A lower bound worked in full for H₂POH, (4e, 4o)

The model geometry is Cs, with these bond lengths in Å: P–O 1.67; O–H1 0.96; P–H2, P–H3 1.43. Angles: H2–P–O 99°, H1–O–P 110°. Dihedral: H2–P–O–H1 −133°. H is the Coulomb Hamiltonian of 4 electrons in the 4 natural orbitals of a ¹A′ CASSCF/cc-pVDZ solution, with 11 inner orbitals (9 a′, 2 a″) kept full.

Orbitals (Cs labels; main atomic weights):
1 (a′): σ(P–H); P 3p 45%, H2/H3 1s 45%
2 (a″): σ(P–H); H2/H3 1s 55%, P 3p 41%
3 (a′): σ*(P–H); H2/H3 1s 50%, P 3p 29%
4 (a″): σ*(P–H); P 3p 49%, H2/H3 1s 43%

With E_pq = Σ_σ a†_pσ a_qσ, and leaving out the constant energy of the nuclei and inner orbitals, H = Σ h_pq E_pq + ½ Σ (pq|rs)(E_pq E_rs − δ_qr E_ps). The integrals below, rounded to whole millihartrees (mEh), define this finite model, whose lower bounds say nothing about the continuum. Those not related to them by permutation symmetry are zero.
h₁₁ = −1834, h₂₂ = −1702, h₃₃ = −1127, h₄₄ = −1062, h₁₃ = 61, h₂₄ = 26
(11|11) = 478, (22|22) = 445, (33|33) = 507, (44|44) = 450, (11|22) = 442, (11|33) = 477, (11|44) = 425, (22|33) = 450, (22|44) = 433, (33|44) = 449
(12|12) = 131, (13|13) = 91, (14|14) = 53, (23|23) = 75, (24|24) = 90, (34|34) = 124
(11|13) = −16, (11|24) = −30, (12|14) = −56, (12|23) = 70, (12|34) = −117, (13|22) = 13, (13|24) = −70, (13|33) = −1, (13|44) = 11, (14|23) = −61, (14|34) = 64, (22|24) = −23, (23|34) = −80, (24|33) = −43, (24|44) = −10

Enclose its lowest singlet energy E by a trial state and a certificate short enough to check.

Energy bounds are rounded outwards (lower ones down, upper ones up), and floors on eigenvalues and the certificate's constant are rounded down. Gaps come from the printed energies.

The determinant Φ with occupations |2200⟩ has E₀ = 2h₁₁ + 2h₂₂ + (11|11) + (22|22) + 4(11|22) − 2(12|12) = −4643. These orthogonal functions have its spin:
E₄₂²Φ/2, with coupling to Φ (24|24) = 90, lies −2h₂₂ + 2h₄₄ − (22|22) + (44|44) − 4(11|22) + 4(11|44) + 2(12|12) − 2(14|14) = 1373 above it
E₃₁²Φ/2, with coupling to Φ (13|13) = 91, lies −2h₁₁ + 2h₃₃ − (11|11) + (33|33) − 4(11|22) + 4(22|33) + 2(12|12) − 2(23|23) = 1587 above it
E₃₂E₄₁Φ, with squared norm 4 and coupling to Φ −2(13|24) + 4(14|23) = −104
E₃₂²Φ/2, with coupling to Φ (23|23) = 75
E₄₁²Φ/2, with coupling to Φ (14|14) = 53
On Φ and these, H − E₀ has the lower triangle [0; 90, 1373; 91, 0, 1587; −104, 374, 374, 6016; 75, 124, 131, −10, 1432; 53, 131, 124, −10, 0, 1562]. The coefficients 1, −0.07, −0.06, 0.02, −0.04, −0.02 give E ≤ −4643 − 17.9699/1.0121 ≤ −4660.75. Full CI, which is numerically exact, gives E ≤ −4673.141, so the correlation energy E₀ − E is 30.141 mEh.

On 4 electrons, H is a sum over pairs of K = (h + h′)/3 + v, where h and h′ act on the pair's two electrons and v is their repulsion. A singlet has on average 3 singlet and 3 triplet pairs. Each costs at least K's lowest eigenvalue for its spin (the D condition). The normalized pair 11 has 2×(−1834)/3 + 478 = −744.7, and 12 has (−1834 − 1702)/3 + 442 ± 131. Here are K's blocks, as rounded lower triangles, each with a floor on its eigenvalues that was proved by exact elimination.
Singlet 11, 13, 22, 24, 33, 44: [−744.7; 6.1, −419.0; 131.0, 99.0, −689.7; −79.2, −178.0, −20.3, −398.3; 91.0, 27.3, 75.0, −113.1, −244.3; 53.0, 90.5, 90.0, −1.9, 124.0, −258.0] ≥ −871.3
Singlet 12, 14, 23, 34: [−605.7; −77.3, −487.3; 103.3, −187.0, −418.0; −131.0, 95.3, −114.3, −156.7] ≥ −664.4
Triplet 12, 14, 23, 34: [−867.7; 34.7, −593.3; 36.7, −47.0, −568.0; −9.0, −32.7, −45.7, −404.7] ≥ −877.9
Triplet 13, 24: [−601.0; −56.0, −578.3] ≥ −646.9
So E ≥ −3×871.3 − 3×877.9 = −5247.6, a gap of 1906% of the correlation energy.

Holes give the Q condition. The full shell has the Fock elements F₁₁ = −1834 + 478 + 2×442 − 131 + 2×477 − 91 + 2×425 − 53 = 1057, F₂₂ = −1702 + 445 + 2×442 − 131 + 2×450 − 75 + 2×433 − 90 = 1097, F₃₃ = −1127 + 507 + 2×477 − 91 + 2×450 − 75 + 2×449 − 124 = 1842, F₄₄ = −1062 + 450 + 2×425 − 53 + 2×433 − 90 + 2×449 − 124 = 1735, F₁₃ = −42 and F₂₄ = −17, and the energy tr(h + F) = 6. Its 4 holes have −F for h and the same repulsion, and form 3 singlet and 3 triplet pairs.
Singlet 11, 13, 22, 24, 33, 44: [−226.7; −2.8, −398.3; 131.0, 99.0, −286.3; −79.2, −178.0, −24.5, −421.0; 91.0, 18.4, 75.0, −113.1, −721.0; 53.0, 90.5, 90.0, −6.1, 124.0, −706.7] ≥ −868.1
Singlet 12, 14, 23, 34: [−145.0; −80.3, −452.7; 97.0, −187.0, −454.7; −131.0, 89.0, −117.3, −619.3] ≥ −691.3
Triplet 12, 14, 23, 34: [−407.0; 31.7, −558.7; 43.0, −47.0, −604.7; −9.0, −39.0, −42.7, −867.3] ≥ −880.8
Triplet 13, 24: [−580.3; −56.0, −601.0] ≥ −647.7
So E ≥ 6 − 3×868.1 − 3×880.8 = −5240.7, a gap of 1883%.

Subtracting squares first does better. Let γ_pq = ⟨E_pq⟩ and Γ_pq,rs = Σ_στ ⟨a†_pσ a†_qτ a_sτ a_rσ⟩ = Γ_qp,sr = Γ_rs,pq in a real state, so that ⟨H⟩ = Σ h_pq γ_pq + ½ Σ (pr|qs) Γ_pq,rs. ‖B‖² is ⟨B†B⟩ summed over any spin components, P†_pq = a†_p↑a†_q↓ + a†_q↑a†_p↓ (one term if p = q), and σ_pq = a†_p σ a_q with Pauli's matrices.
s₁ = ‖P†₁₂ + 0.1P†₂₃ − 0.1P†₃₄ − 0.08P†₁₄‖² = 2.0528 − 1.0064γ₁₁ − 1.01γ₂₂ − 0.02γ₃₃ − 0.0164γ₄₄ − 0.216γ₁₃ + 0.18γ₂₄ + Γ₁₂,₁₂ + Γ₁₂,₂₁ + 0.0064Γ₁₄,₁₄ + 0.0064Γ₁₄,₄₁ + 0.01Γ₂₃,₂₃ + 0.01Γ₂₃,₃₂ + 0.01Γ₃₄,₃₄ + 0.01Γ₃₄,₄₃ − 0.16Γ₁₂,₁₄ + 0.2Γ₁₂,₂₃ + 0.2Γ₁₂,₃₂ − 0.2Γ₁₂,₃₄ − 0.16Γ₁₂,₄₁ − 0.2Γ₁₂,₄₃ − 0.016Γ₁₄,₂₃ − 0.016Γ₁₄,₃₂ + 0.016Γ₁₄,₃₄ + 0.016Γ₁₄,₄₃ − 0.02Γ₂₃,₃₄ − 0.02Γ₂₃,₄₃
s₂ = ‖P†₂₂ + 0.96P†₁₁ + 0.13P†₃₃ + 0.1P†₄₄‖² = 1.9485 − 0.9216γ₁₁ − γ₂₂ − 0.0169γ₃₃ − 0.01γ₄₄ + 0.4608Γ₁₁,₁₁ + 0.5Γ₂₂,₂₂ + 0.00845Γ₃₃,₃₃ + 0.005Γ₄₄,₄₄ + 0.96Γ₁₁,₂₂ + 0.1248Γ₁₁,₃₃ + 0.096Γ₁₁,₄₄ + 0.13Γ₂₂,₃₃ + 0.1Γ₂₂,₄₄ + 0.013Γ₃₃,₄₄
s₃ = ‖P†₁₃ − 0.91P†₂₄ + 0.85P†₂₂ + 0.1P†₄₄‖² = 4.3887 − γ₁₁ − 1.5506γ₂₂ − γ₃₃ − 0.8381γ₄₄ + 1.729γ₂₄ + Γ₁₃,₁₃ + Γ₁₃,₃₁ + 0.36125Γ₂₂,₂₂ + 0.8281Γ₂₄,₂₄ + 0.8281Γ₂₄,₄₂ + 0.005Γ₄₄,₄₄ + 1.7Γ₁₃,₂₂ − 1.82Γ₁₃,₂₄ − 1.82Γ₁₃,₄₂ + 0.2Γ₁₃,₄₄ − 1.547Γ₂₂,₂₄ + 0.085Γ₂₂,₄₄ − 0.182Γ₂₄,₄₄
s₄ = ‖σ₁₂ + 0.9σ₂₁ + 0.34σ₁₄ + 0.03σ₃₂‖² = 2.43γ₁₁ + 3.0027γ₂₂ + 0.3468γ₄₄ + 2.04γ₂₄ − 3.62Γ₁₂,₁₂ − 1.81Γ₁₂,₂₁ − 0.2312Γ₁₄,₁₄ − 0.1156Γ₁₄,₄₁ − 0.0018Γ₂₃,₂₃ − 0.0009Γ₂₃,₃₂ − 5.4Γ₁₁,₂₂ − 1.836Γ₁₁,₂₄ − 1.36Γ₁₂,₁₄ − 0.06Γ₁₂,₂₃ − 0.12Γ₁₂,₃₂ − 0.0408Γ₁₂,₃₄ − 0.68Γ₁₂,₄₁ − 0.0204Γ₁₂,₄₃ − 0.162Γ₁₃,₂₂
s₅ = ‖σ₂₂ + 0.94σ₁₁ − 0.13σ₁₃‖² = 2.6508γ₁₁ + 3γ₂₂ + 0.0507γ₃₃ − 0.7332γ₁₃ − 2.6508Γ₁₁,₁₁ − 1.88Γ₁₂,₁₂ − 3.76Γ₁₂,₂₁ − 0.0338Γ₁₃,₁₃ − 0.0169Γ₁₃,₃₁ − 3Γ₂₂,₂₂ + 0.7332Γ₁₁,₁₃ + 0.52Γ₁₂,₂₃ + 0.26Γ₁₂,₃₂
s₆ = ‖P†₁₄ − 0.38P†₂₃ + 0.12P†₁₂‖² = 2.3176 − 1.0144γ₁₁ − 0.1588γ₂₂ − 0.1444γ₃₃ − γ₄₄ + 0.0912γ₁₃ − 0.24γ₂₄ + 0.0144Γ₁₂,₁₂ + 0.0144Γ₁₂,₂₁ + Γ₁₄,₁₄ + Γ₁₄,₄₁ + 0.1444Γ₂₃,₂₃ + 0.1444Γ₂₃,₃₂ + 0.24Γ₁₂,₁₄ − 0.0912Γ₁₂,₂₃ − 0.0912Γ₁₂,₃₂ + 0.24Γ₁₂,₄₁ − 0.76Γ₁₄,₂₃ − 0.76Γ₁₄,₃₂
s₇ = ‖E₁₃ − 0.8E₂₄ + 0.14E₃₁ − 0.13E₄₂‖² = 0.0196γ₁₁ + 0.0169γ₂₂ + γ₃₃ + 0.64γ₄₄ + 1.0196Γ₁₃,₃₁ + 0.6569Γ₂₄,₄₂ + 0.28Γ₁₁,₃₃ − 0.484Γ₁₂,₃₄ − 1.6364Γ₁₄,₃₂ + 0.208Γ₂₂,₄₄
s₈ = ‖P†₁₁ − 0.96P†₂₂ − 0.1P†₄₄ + 0.08P†₃₃‖² = 1.938 − γ₁₁ − 0.9216γ₂₂ − 0.0064γ₃₃ − 0.01γ₄₄ + 0.5Γ₁₁,₁₁ + 0.4608Γ₂₂,₂₂ + 0.0032Γ₃₃,₃₃ + 0.005Γ₄₄,₄₄ − 0.96Γ₁₁,₂₂ + 0.08Γ₁₁,₃₃ − 0.1Γ₁₁,₄₄ − 0.0768Γ₂₂,₃₃ + 0.096Γ₂₂,₄₄ − 0.008Γ₃₃,₄₄

In ⟨H⟩ − 482s₁ − 496.8s₂ − 79s₃ − 53s₄ − 68.3s₅ − 47.1s₆ − 34s₇ − 63.8s₈, these coefficients change:
constant: −2.0528×482 − 1.9485×496.8 − 4.3887×79 − 2.3176×47.1 − 1.938×63.8 ≥ −2536.98
γ₁₁: −1834 + 1.0064×482 + 0.9216×496.8 + 79 − 2.43×53 − 2.6508×68.3 + 1.0144×47.1 − 0.0196×34 + 63.8 ≈ −1010.99
γ₂₂: −1702 + 1.01×482 + 496.8 + 1.5506×79 − 3.0027×53 − 3×68.3 + 0.1588×47.1 − 0.0169×34 + 0.9216×63.8 ≈ −894.22
γ₃₃: −1127 + 0.02×482 + 0.0169×496.8 + 79 − 0.0507×68.3 + 0.1444×47.1 − 34 + 0.0064×63.8 ≈ −1060.22
γ₄₄: −1062 + 0.0164×482 + 0.01×496.8 + 0.8381×79 − 0.3468×53 + 47.1 − 0.64×34 + 0.01×63.8 ≈ −975.32
γ₁₃: 122 + 0.216×482 + 0.7332×68.3 − 0.0912×47.1 ≈ 271.89
γ₂₄: 52 − 0.18×482 − 1.729×79 − 2.04×53 + 0.24×47.1 ≈ −268.17
Γ₁₁,₁₁: 239 − 0.4608×496.8 + 2.6508×68.3 − 0.5×63.8 ≈ 159.22
Γ₁₂,₁₂: 442 − 482 + 3.62×53 + 1.88×68.3 − 0.0144×47.1 ≈ 279.59
Γ₁₂,₂₁: 131 − 482 + 1.81×53 + 3.76×68.3 − 0.0144×47.1 ≈ 1.06
Γ₁₃,₁₃: 477 − 79 + 0.0338×68.3 ≈ 400.31
Γ₁₃,₃₁: 91 − 79 + 0.0169×68.3 − 1.0196×34 ≈ −21.51
Γ₁₄,₁₄: 425 − 0.0064×482 + 0.2312×53 − 47.1 ≈ 387.07
Γ₁₄,₄₁: 53 − 0.0064×482 + 0.1156×53 − 47.1 ≈ 8.94
Γ₂₂,₂₂: 222.5 − 0.5×496.8 − 0.36125×79 + 3×68.3 − 0.4608×63.8 ≈ 121.06
Γ₂₃,₂₃: 450 − 0.01×482 + 0.0018×53 − 0.1444×47.1 ≈ 438.47
Γ₂₃,₃₂: 75 − 0.01×482 + 0.0009×53 − 0.1444×47.1 ≈ 63.43
Γ₂₄,₂₄: 433 − 0.8281×79 ≈ 367.58
Γ₂₄,₄₂: 90 − 0.8281×79 − 0.6569×34 ≈ 2.25
Γ₃₃,₃₃: 253.5 − 0.00845×496.8 − 0.0032×63.8 ≈ 249.1
Γ₃₄,₃₄: 449 − 0.01×482 = 444.18
Γ₃₄,₄₃: 124 − 0.01×482 = 119.18
Γ₄₄,₄₄: 225 − 0.005×496.8 − 0.005×79 − 0.005×63.8 ≈ 221.8
Γ₁₁,₁₃: −32 − 0.7332×68.3 ≈ −82.08
Γ₁₁,₂₂: 131 − 0.96×496.8 + 5.4×53 + 0.96×63.8 = 1.52
Γ₁₁,₂₄: −112 + 1.836×53 ≈ −14.69
Γ₁₁,₃₃: 91 − 0.1248×496.8 − 0.28×34 − 0.08×63.8 ≈ 14.38
Γ₁₁,₄₄: 53 − 0.096×496.8 + 0.1×63.8 ≈ 11.69
Γ₁₂,₁₄: −60 + 0.16×482 + 1.36×53 − 0.24×47.1 ≈ 77.9
Γ₁₂,₂₃: 140 − 0.2×482 + 0.06×53 − 0.52×68.3 + 0.0912×47.1 ≈ 15.56
Γ₁₂,₃₂: 26 − 0.2×482 + 0.12×53 − 0.26×68.3 + 0.0912×47.1 ≈ −77.5
Γ₁₂,₃₄: −140 + 0.2×482 + 0.0408×53 + 0.484×34 ≈ −24.98
Γ₁₂,₄₁: −112 + 0.16×482 + 0.68×53 − 0.24×47.1 ≈ −10.14
Γ₁₂,₄₃: −122 + 0.2×482 + 0.0204×53 ≈ −24.52
Γ₁₃,₂₂: 140 − 1.7×79 + 0.162×53 ≈ 14.29
Γ₁₃,₂₄: −234 + 1.82×79 = −90.22
Γ₁₃,₄₂: −122 + 1.82×79 = 21.78
Γ₁₃,₄₄: 128 − 0.2×79 = 112.2
Γ₁₄,₂₃: −234 + 0.016×482 + 0.76×47.1 ≈ −190.49
Γ₁₄,₃₂: −140 + 0.016×482 + 0.76×47.1 + 1.6364×34 ≈ −40.85
Γ₁₄,₃₄: 22 − 0.016×482 ≈ 14.29
Γ₁₄,₄₃: 128 − 0.016×482 ≈ 120.29
Γ₂₂,₂₄: −46 + 1.547×79 ≈ 76.21
Γ₂₂,₃₃: 75 − 0.13×496.8 + 0.0768×63.8 ≈ 15.32
Γ₂₂,₄₄: 90 − 0.1×496.8 − 0.085×79 − 0.208×34 − 0.096×63.8 ≈ 20.41
Γ₂₃,₃₄: −160 + 0.02×482 = −150.36
Γ₂₃,₄₃: −86 + 0.02×482 = −76.36
Γ₂₄,₄₄: −20 + 0.182×79 ≈ −5.62
Γ₃₃,₄₄: 124 − 0.013×496.8 + 0.008×63.8 ≈ 118.05
Sharing each, unrounded, among its equal moments gives new integrals, and a new K.
Singlet 11, 13, 22, 24, 33, 44: [−355.55; 6.05, −311.61; 1.52, 10.10, −354.02; −10.39, −34.22, −9.32, −253.36; 14.38, 62.67, 15.32, −113.14, −208.62; 11.69, 79.34, 20.41, −67.18, 118.05, −206.61] ≥ −357.01
Singlet 12, 14, 23, 34: [−354.43; −10.82, −266.09; 14.34, −115.67, −149.58; −24.75, 112.60, −158.05, −115.15] ≥ −357.00
Triplet 12, 14, 23, 34: [−356.55; −0.67, −283.98; 1.22, −74.82, −276.43; −0.23, −7.68, 7.69, −353.51] ≥ −356.68
Triplet 13, 24: [−268.58; −56.00, −257.85] ≥ −319.48
So E ≥ −2536.98 − 3×357.01 − 3×356.68 = −4678.05, a gap of 16%, and with the short trial state −4678.05 ≤ E ≤ −4660.75.

What each square buys, with the weights optimized afresh each time:
square | E ≥ with those up to it | E ≥ with all but it
s₁ | −5013 | −4999
s₂ | −4817.3 | −4993
s₃ | −4774.5 | −4741.4
s₄ | −4727.4 | −4747.3
s₅ | −4700.3 | −4727.3
s₆ | −4689.2 | −4694.7
s₇ | −4685.2 | −4687.0
s₈ | −4677.9 | −4685.2

A semidefinite program over all squares of aa, a†a† and a†a (DQG) certifies −4673.869 (a gap of 2.4%, in 0.02 s). Adding T1 and T2′, the sums of two squares of cubic operators whose three-electron terms cancel, gives −4673.142 (exact but for rounding).